A sum of squares for the transverse-field Ising model on an infinite chain of period three

Each site has a spin ½ with Pauli matrices X, Y, Z, and a string is a product of these. H is the sum of h over all shifts of the site numbers by multiples of 3. Enclose the ground-state energy per cell, e₀, for
  (a) h = −Z₁Z₂ − 2Z₂Z₃ + 2Z₃Z₄ − 2X₁ − X₂ − X₃
  (b) h = 2Z₁Z₂ + 2Z₂Z₃ + 4Z₃Z₄ − X₁ − X₂ − 2X₃

Bounds are rounded outwards (lower ones down, upper ones up). Unless stated otherwise, percentages come from the rounded numbers as printed.

(a) Giving each term its own lowest eigenvalue, e₀ ≥ −9. The aim is to write the energy as a constant plus squares A†A, whose means cannot be negative. H is unchanged by shifts. Average the ground state over them, and write ≃ between operators that then have equal means. In A†A, two strings with real coefficients leave a cross term only if they commute, and a relative factor i reverses that. Take
  A₁ = 4 + 11Z₃Z₄ − Z₄Z₅ + 2X₄ − 8iZ₃Y₄ − 4Z₃Z₅
    A₁†A₁ = 222 + 128Z₃Z₄ − 96Z₄Z₅ − 160X₄ − 54Z₃Z₅ ≃ 222 + 128Z₃Z₄ − 96Z₁Z₂ − 160X₁ − 54Z₃Z₅
  A₂ = 3 + Z₃Z₄ − 2X₃ − iY₂Z₃ + 2Z₃Z₅
    A₂†A₂ = 19 + 6Z₃Z₄ − 12X₃ + 12Z₃Z₅ + 4Z₄Z₅ + 4Y₂Y₃ ≃ 19 + 6Z₃Z₄ − 12X₃ + 12Z₃Z₅ + 4Z₁Z₂ + 4Y₂Y₃
  A₃ = 5Z₂ − 4Z₃ − 2iY₂ + iY₃
    A₃†A₃ = 46 − 40Z₂Z₃ − 20X₂ − 8X₃ − 4Y₂Y₃
Let W = A₁†A₁ + 4A₂†A₂ + 4A₃†A₃, and compare it with the energy term by term:
operator | coefficient in W | in 80h
Z₁Z₂ | −96 + 4·4 = −80 | −80
Z₂Z₃ | 4·(−40) = −160 | −160
Z₃Z₄ | 128 + 4·6 = 152 | 160
X₁ | −160 | −160
X₂ | 4·(−20) = −80 | −80
X₃ | 4·(−12) + 4·(−8) = −80 | −80
Z₃Z₅ | −54 + 4·12 = −6 | 0
Y₂Y₃ | 4·4 + 4·(−4) = 0 | 0
1 | 222 + 4·19 + 4·46 = 482 | 0
So 80h ≃ W − 482 + 8Z₃Z₄ + 6Z₃Z₅. As ⟨W⟩ ≥ 0 and no string's mean exceeds 1 in size, e₀ ≥ (−482 − 8 − 6)/80 = −31/5 = −6.2.

For an upper bound, take these blocks side by side (unnormalized, with Z = 1 on ↑), repeated every six sites:
  3|↑⟩ + |↓⟩ on site 1, with ⟨X₁⟩ = 3/5, ⟨Z₁⟩ = 4/5
  6|↑↑⟩ + |↑↓⟩ + |↓↑⟩ on sites 2 and 3, with ⟨X₂⟩ = ⟨X₃⟩ = 6/19, ⟨Z₂⟩ = ⟨Z₃⟩ = 18/19, ⟨Z₂Z₃⟩ = 17/19
  |↑⟩ + 3|↓⟩ on site 4, with ⟨X₄⟩ = 3/5, ⟨Z₄⟩ = −4/5
  |↑↓⟩ + |↓↑⟩ + 6|↓↓⟩ on sites 5 and 6, with ⟨X₅⟩ = ⟨X₆⟩ = 6/19, ⟨Z₅⟩ = ⟨Z₆⟩ = −18/19, ⟨Z₅Z₆⟩ = 17/19
A term's mean is the product of its parts' means in the blocks. The terms of h and of its shift by 3 give e₀ ≤ [−(4/5)·(18/19) − 2·(17/19) + 2·(18/19)·(−4/5) − 2·(3/5) − 6/19 − 6/19 − (−4/5)·(−18/19) − 2·(17/19) + 2·(−18/19)·(4/5) − 2·(3/5) − 6/19 − 6/19]/2 = −112/19 ≤ −5.8947.

Hence −6.2 ≤ e₀ ≤ −5.8947, a gap of 5.2% of the trial energy's depth below the spectrum's mean (at 0). A ring of 12 sites gives −5.952 (uncertified). Of the unrounded lower bound's slack in that ring, in shares rounded to add up, the squares in turn hold 13%, 54%, 19%, and the leftover terms 14%.

(b) Term by term, e₀ ≥ −12. Average as before. Take
  A₁ = 5Z₂Z₃ − 6Z₃Z₄ − 2X₄ + 4iZ₃Y₄
    A₁†A₁ = 81 − 60Z₂Z₄ − 20Z₂Z₃X₄ − 48X₄ + 16Z₃Z₄ ≃ 81 − 60Z₂Z₄ − 20Z₂Z₃X₄ − 48X₁ + 16Z₃Z₄
  A₂ = 3 + 8Z₂Z₃ − 3iZ₂Y₃ + iZ₃Y₄ + 5Z₂Z₄
    A₂†A₂ = 108 + 48Z₂Z₃ + 30Z₂Z₄ − 48X₃ + 80Z₃Z₄ + 10Z₂Z₃X₄
  A₃ = 2 + 2Z₁Z₂ − X₂
    A₃² = 9 + 8Z₁Z₂ − 4X₂
Let W = A₁†A₁ + 2A₂†A₂ + 12A₃²:
operator | in W | in 48h
Z₁Z₂ | 12·8 = 96 | 96
Z₂Z₃ | 2·48 = 96 | 96
Z₃Z₄ | 16 + 2·80 = 176 | 192
X₁ | −48 | −48
X₂ | 12·(−4) = −48 | −48
X₃ | 2·(−48) = −96 | −96
Z₂Z₄ | −60 + 2·30 = 0 | 0
Z₂Z₃X₄ | −20 + 2·10 = 0 | 0
1 | 81 + 2·108 + 12·9 = 405 | 0
So 48h ≃ W − 405 + 16Z₃Z₄. Thus e₀ ≥ (−405 − 16)/48 = −421/48 ≥ −8.7709.

For an upper bound, take these blocks side by side, repeated every six sites:
  |↑↑↓⟩ + |↓↑↑⟩ + 7|↓↑↓⟩ + |↓↓↓⟩ on sites 2, 3 and 4, with ⟨X₂⟩ = ⟨X₃⟩ = ⟨X₄⟩ = 7/26, ⟨Z₂⟩ = ⟨Z₄⟩ = −25/26, ⟨Z₂Z₃⟩ = ⟨Z₃Z₄⟩ = −12/13
  |↑↑↑⟩ + 7|↑↓↑⟩ + |↑↓↓⟩ + |↓↓↑⟩ on sites 5, 6 and 7, with ⟨X₅⟩ = ⟨X₆⟩ = ⟨X₇⟩ = 7/26, ⟨Z₅⟩ = ⟨Z₇⟩ = 25/26, ⟨Z₅Z₆⟩ = ⟨Z₆Z₇⟩ = −12/13
The terms of h and of its shift by 3 give e₀ ≤ [2·(25/26)·(−25/26) + 2·(−12/13) + 4·(−12/13) − 7/26 − 7/26 − 2·(7/26) + 2·(−25/26)·(25/26) + 2·(−12/13) + 4·(−12/13) − 7/26 − 7/26 − 2·(7/26)]/2 = −2861/338 ≤ −8.4644.

Hence −8.7709 ≤ e₀ ≤ −8.4644, a gap of 3.6% of the trial energy's depth below the spectrum's mean (at 0). A ring of 12 sites gives −8.547. The squares hold 32%, 15%, 43%, and the leftover terms 10%.